A particle in a polyiamond of 16 triangles

·· ·· ·· ▲A ·· ·· ·· ··
·· ▼B ▲C ▼D ▲E ▼F ·· ··
▼G ▲H ▼I ▲J ▼K ▲L ▼M ▲N
·· ·· ·· ·· ·· ▼O ▲P ··

These equilateral triangles of side 1 are joined along their common edges. Bound the lowest eigenvalue λ₁ of the continuum −∇² with hard walls. How fast do the bounds converge?

Bounds are rounded outwards (lower ones down, upper ones up), and the tabulated levels μ are rounded down. Gaps and errors come from the printed numbers.

The area is 4√3, so Faber–Krahn gives λ₁ ≥ 2.622. Along the three lattice directions, chord lengths ℓ are at most (4, 3, 3) in D; (4, 4, 2) in K and L; (4, 3, 2) in E and I. Each chord costs at least π²/ℓ², |∇ψ|² is 2/3 of the three squared derivatives' sum, and no triangle, listed or not, has a smaller Σ1/ℓ² than the first, so λ₁ ≥ (2π²/3)(1/16 + 1/9 + 1/9) ≥ 1.873.

Crouzeix–Raviart functions are linear on each triangle and match only at edge midpoints. Their lowest level μ obeys μu = 16u − 4s, where s sums u over the other edges of an edge's two triangles. By Collatz–Wielandt, the largest s/u for any positive u on the 16 inner edges bounds μ from below:

edge | u | s | s/u ≤
AD | 40 | 62 + 66 = 128 | 3.200
BC | 37 | 62 + 56 = 118 | 3.190
CD | 62 | 40 + 37 + 56 + 66 = 199 | 3.210
CI | 56 | 37 + 62 + 35 + 45 = 179 | 3.197
DE | 66 | 40 + 62 + 42 + 68 = 212 | 3.213
EF | 42 | 66 + 68 = 134 | 3.191
EK | 68 | 66 + 42 + 53 + 57 = 218 | 3.206
GH | 11 | 35 | 3.182
HI | 35 | 56 + 11 + 45 = 112 | 3.200
IJ | 45 | 56 + 35 + 53 = 144 | 3.200
JK | 53 | 68 + 45 + 57 = 170 | 3.208
KL | 57 | 68 + 53 + 31 + 31 = 183 | 3.211
LM | 31 | 57 + 31 + 10 = 98 | 3.162
LO | 31 | 57 + 31 + 10 = 98 | 3.162
MN | 10 | 31 | 3.100
OP | 10 | 31 | 3.100

So μ ≥ 16 − 4×106/33 = 104/33, from DE. Liu's bound 1/λ₁ ≤ 1/μ + (0.1893h)² allows for what such functions miss on triangles of side h. With h = 1 it gives λ₁ ≥ 2.831. From above, take a continuous piecewise linear ψ with these values on the lattice with h = 1/2, where dots lie on the wall:

                 ·
               ·   ·
     ·   ·   ·   7   ·   ·   ·
       ·   7  15  15   7   ·
 ·   ·   ·  14  20  15   ·   ·   ·
   ·   2   7  13  13   8   3   1   ·
     ·   ·   ·   ·   ·   3   ·   ·   ·
                       ·   1   ·
                         ·   ·   ·

With Σψ² = 1893 and Σψψ′ = 4019 over neighbouring pairs, λ₁ ≤ 32(5679 − 4019)/(5679 + 4019) ≤ 5.478. On finer meshes, the same two methods give:

h | edges | μ | lower | upper | gap/upper | time
1/2 | 80 | 4.0866 | 3.942 | 5.470 | 28% | 20 ms
1/4 | 352 | 4.4184 | 4.3751 | 4.8854 | 10% | 30 ms
1/8 | 1472 | 4.54158 | 4.5300 | 4.7121 | 3.9% | 60 ms
1/16 | 6016 | 4.58854 | 4.58559 | 4.65384 | 1.5% | 0.4 s (also bounding λ₂ to λ₅)

Given λ₂ ≥ 9.03 from the last mesh, Lehmann–Goerisch with 2249 quartic functions narrows this to 4.61923 ≤ λ₁ ≤ 4.61953.

Against λ₁ ≈ 4.61938, halving h divides the lower bound's error by 2.77, 2.73 and 2.65 in turn, and the upper bound's by 3.20, 2.87 and 2.69. The widest corners are 300°, where ψ grows as r^(3/5), so the factor should tend to 2^(6/5) = 2.30 rather than 4.